Closed-form bounds for an acyclic C₁₀H₁₂ non-Kekulé diradical in the Hubbard model

The molecule is C₁₀H₁₂, with the SMILES [CH2]C(=C)C([CH2])=C(C=C)C=C. Its 10 carbons, numbered in that order, have one π orbital each, and the nine bonds are 1–2–3, 4–5, 6–7–8, 9–10, 2–4, 4–6 and 6–9. The Hamiltonian is H = −t Σ hᵢⱼ + U Σ nᵢ↑nᵢ↓, where hᵢⱼ = Σσ (c†ᵢσ cⱼσ + h.c.) hops along a bond. Here t = 1 and U = 2.4, so energies are in units of t.

We bracket E₀, the lowest energy of this finite lattice model with 10 π electrons, from the bond graph and its spectrum. Working figures are rounded, while bounds come from interval arithmetic.

Bounds are rounded outwards (lower ones down, upper ones up), and working figures to the nearest. Gaps and percentages come from the printed bounds.

The graph is bipartite, with the five atoms 1, 3, 4, 7 and 9 on one sublattice and five on the other, so by Lieb's theorem the ground state has spin 0. Its adjacency matrix A has two zero eigenvalues, and the others are ±x, where y = x² solves y⁴ − 9y³ + 25y² − 25y + 8 = 0. So x = 2.194, 1.590, 1 and 0.811. Dropping the repulsion gives E₀ ≥ −2Σx ≥ −11.190.

At half filling the repulsion equals 1.2Σ(nᵢ − 1)². Shared equally among each atom's bonds, it leaves 9 dimers, whose lowest states are singlets at w/2 − √(w²/4 + 4), with w the mean of 2.4/degree over the two ends.

degrees | bonds | w | energy ≥
1 and 2 | 2 | 9/5 | −1.2932
1 and 3 | 3 | 8/5 | −1.3541
2 and 3 | 2 | 1 | −1.5616
3 and 3 | 2 | 4/5 | −1.6397

These add up to −13.0513, worse than dropping the repulsion. Give each atom all of its repulsion and half of each hop. Its d neighbours act as one orbital with hopping √d/2, so that star's lowest energy is 0.6 − √(0.36 + d). With five of degree 1, two of degree 2 and three of degree 3, E₀ ≥ −5×0.5662 − 2×0.9363 − 3×1.2331 = −8.4029.

Langer and Mattis's bound splits H − 6 by spin, into two copies of Tσ + 0.6Σsᵢ(nᵢσ − ½), where Tσ is one spin's hopping and sᵢ = 2nᵢ,−σ − 1 = ±1 is conserved. With s the diagonal matrix of those signs, each is at least −½tr√(A² + 0.36 − 0.6(As + sA)). Changing sign on one sublattice reverses only the last term, so by concavity it can be dropped:
E₀ ≥ 6 − tr√(A² + 0.36) ≈ 6 − 2(2.275 + 1.699 + 1.166 + 1.009) − 2×0.6 = −7.498, and the certified bound is E₀ ≥ −7.499.

For upper bounds, let the two spins fill the negative levels of −A with opposite staggered potentials ±Δ. At Δ = 0.7, with ω = √(x² + Δ²), each eigenvalue ±x contributes −x²/ω to the hopping energy and Δ/ω to the total staggered moment.

x | eigenvalues | ω | x²/ω | Δ/ω
2.194 | 2 | 2.303 | 2.090 | 0.304
1.590 | 2 | 1.737 | 1.455 | 0.403
1.000 | 2 | 1.221 | 0.819 | 0.573
0.811 | 2 | 1.071 | 0.614 | 0.654
0.000 | 2 | 0.700 | 0.000 | 1.000

The hopping energy is −9.956, and the moment per atom is m = 0.5868. Each atom's double occupancy is (1 − mᵢ²)/4, and uneven moments only lower the total, so this spin-density wave's repulsion is at most 6(1 − m²) ≈ 3.934, and E₀ ≤ −6.022. A self-consistent unrestricted determinant reaches −6.127, with |n↑ − n↓| = 0.76 (1, 3), 0.70 (5), 0.65 (8, 10), 0.46 (7, 9), 0.44 (6), 0.41 (4) and 0.39 (2) on the atoms in brackets.

A product of singlets puts the two-electron ground state on 2–3, 4–6, 7–8 and 9–10 (1.2 − √5.44 = −1.1324 each), and leaves one electron on each of atoms 1 and 5. The other five bonds average to zero, so E₀ ≤ −4.529.

With the unrestricted determinant, −7.499 ≤ E₀ ≤ −6.127, a gap of 22% of that state's binding energy from separate atoms. The ground state is also a trial state at any other U′, with energy E₀ + (U′ − 2.4)D, where D = Σ⟨nᵢ↑nᵢ↓⟩. Langer and Mattis's bound is −11.190 at U′ = 0 and −4.231 at U′ = 7, so (−4.231 + 6.127)/4.6 ≤ D ≤ (−6.127 + 11.190)/2.4. The mean double occupancy D/10 therefore lies between 0.041 and 0.211.